The 2pπ level of FHe¹⁰⁺ at R = 0.3 bohr

An electron in ℝ³ has H = −½Δ − 9/r_A − 2/r_B in atomic units, with A and B fixed 0.3 apart. In ξ = (r_A+r_B)/0.3 and η = (r_B−r_A)/0.3, 2pπ has axial angular momentum m = 1, no node in ξ and no node in η. We enclose the 2pπ eigenvalue E.

Bounds are rounded outwards (lower ones down, upper ones up). Gaps and percentages come from the printed numbers, unless stated otherwise.

At R = 0 the level is the 2p state of charge 11, at −121/8. At large R, 2pπ becomes A's n = 2 parabolic state with n₁ = 0, n₂ = 0, at −81/8.

With E = −(200/9)p², 2r_Ar_B(H−E) splits into
X = −∂(ξ²−1)∂ + 1/(ξ²−1) + p²(ξ²−1) − 3.3ξ on ξ > 1 and Y = −∂(1−η²)∂ + 1/(1−η²) + p²(1−η²) − 2.1η on |η| < 1.
Let α be X's lowest eigenvalue, and β Y's lowest. Both grow with p, and they cancel at the p of 2pπ. So any p and λ with α ≥ λ ≥ −β prove E ≥ −(200/9)p², and the reverse inequalities prove the reverse.

For a lower bound take p = 0.8 and λ = −2.27, and put ν = 3.3/2p = 33/16 and x = 1.6(ξ−1). Expand in Laguerre functions, f = √x e^(−x/2) Σ cₖLₖ⁽¹⁾(x), whose squared norms go as the binomials C(k+1,1). X is the diagonal 3.2(k+1) − ν(ν−1) − 3.3, plus D†D with D = x d/dx + x/2 − 17/16, minus 0.8/(x+3.2). D†D is a sum of squares that link neighbouring k. The last term is −1/4 plus more squares, since f²x/(x+3.2) is the minimum of (f−d)² + xd²/3.2 over a second series d with coefficients dₖ. Dropping the squares that reach k ≥ 2 can only lower X + 2.27. It leaves a diagonal tail ≥ 6.12 and this form, exact in the proof and rounded here:
−0.2714c₀² + 5.857c₁² + (0.5625c₀ + 2c₁)² + 0.25(c₀ − d₀)² + 0.5(c₁ − d₁)² + 0.1563(d₀ − d₁)².
Gaussian elimination, here and below on the exact form, gives the pivots 0.406 (d₀), 0.141 (c₀), 0.531 (d₁), 1.26 (c₁). Each negative one counts an eigenvalue under λ, and with no negative pivot, α ≥ −2.27.

On series Σ (2l+1)uₗPₗ⁽¹⁾(η) of associated Legendre functions, Y − 2.27 has the form Σ C(l+1,2)[(2l+1)(l²+l−4.37)uₗ² + 2.1(l+2)(uₗ−uₗ₊₁)² + 0.64(l+2)(l+3)(uₗ−uₗ₊₂)²/(2l+3)]. Dropping the squares that reach l ≥ 5 leaves a tail ≥ 25.63 and this symmetric 4×4 band matrix:
l | diagonal | to l+1 | to l+2 | pivot
1 | 0.726 | −6.3 | −1.536 | 0.726
2 | 61.44 | −25.2 | −5.486 | 6.77
3 | 410.2 | −63 | – | 188
4 | 1475 | – | – | 1423
With no negative pivot, β ≥ 2.27 and E ≥ −(200/9)(0.8)² ≥ −14.23.

For an upper bound keep every square, but set the coefficients with k ≥ 2 or l ≥ 5 to zero, which can only raise α and β. At p = 0.795, λ = −2.29 and ν = 110/53, X + 2.29 gives
−0.3121c₀² + 5.736c₁² + (0.5755c₀ + 2c₁)² + 2(−0.4245c₁)² + 0.25(c₀ − d₀)² + 0.5(c₁ − d₁)² + 0.1572(d₀ − d₁)² + 0.4717d₁²,
which is about −0.42 at (d₀, c₀, d₁, c₁) = (5, 8, 0, −1), so α < −2.29. Y − 2.29 gives Σ C(l+1,2)[(2l+1)(l²+l−4.39)uₗ² + 2.1(l+2)(uₗ−uₗ₊₁)² + 0.632025(l+2)(l+3)(uₗ−uₗ₊₂)²/(2l+3)], which is about −0.25 at (u₁, u₂, u₃, u₄) = (10, 1, 0, 0). So β < 2.29 and E < −14.04.

Keeping N Laguerre and L Legendre terms, and tuning p, gives these bounds on E. The spreads are the distances between the two bounds on α, and on β, at the true p.
N | L | α spread | β spread | lower | upper | gap/(−E) | time
0 | 0 | – | – | −26.9 | none | – | 7 ms
2 | 2 | 0.005 | 0.6 | −16.5 | −14.0 | 18% | 8 ms
2 | 4 | 0.005 | 0.0005 | −14.140 | −14.121 | 0.13% | 6 ms
3 | 4 | 0.0004 | 0.0005 | −14.1293 | −14.1267 | 0.018% | 7 ms
4 | 6 | 4×10⁻⁵ | 3×10⁻⁸ | −14.12725 | −14.12711 | 0.00099% | 7 ms
5 | 6 | 6×10⁻⁶ | 3×10⁻⁸ | −14.127178 | −14.127157 | 0.00015% | 6 ms
6 | 6 | 1×10⁻⁶ | 3×10⁻⁸ | −14.1271680 | −14.1271640 | 2.8×10⁻⁵% | 7 ms
8 | 6 | 7×10⁻⁸ | 3×10⁻⁸ | −14.12716584 | −14.12716552 | 2.3×10⁻⁶% | 7 ms
The first row, with no squares, solves 4p + 1.65/p − 2.7225/p² = 3.65. With long cuts but one whole group of squares omitted, the bound is −21.5 without 2.1(1−η) (52% too low), −16.0 without p²(1−η²) (13% too low), −14.70 without D†D (4.1% too low) and −14.43 without the differences of the dₖ (2.1% too low).

Uncertified, the eigenfunctions of X and Y for 2pπ have ⟨ξ⟩ = 2.538, ⟨ξ²⟩ = 7.514, ⟨η⟩ = 0.211 and ⟨η²⟩ = 0.228. So ⟨1/r_A⟩ = (20/3)(2.538 + 0.211)/(7.514 − 0.228) = 2.52, ⟨1/r_B⟩ = (20/3)(2.538 − 0.211)/(7.514 − 0.228) = 2.13. Their unrounded values give ⟨−½Δ⟩ = 12.8 and, by the virial theorem, dE/dR = 4.5.

Changing the number of η nodes from 0, cuts that reach a gap of 0.01% before rounding give:
level | ξ, η nodes | p | N | L | E
2pπ | 0, 0 | 0.80 | 3 | 5 | [−14.128, −14.126]
3dπ | 0, 1 | 0.55 | 4 | 5 | [−6.7736, −6.7734]
4fπ | 0, 2 | 0.41 | 4 | 6 | [−3.7959, −3.7957]
5gπ | 0, 3 | 0.33 | 5 | 6 | [−2.4240, −2.4238]
6hπ | 0, 4 | 0.28 | 6 | 7 | [−1.6819, −1.6818]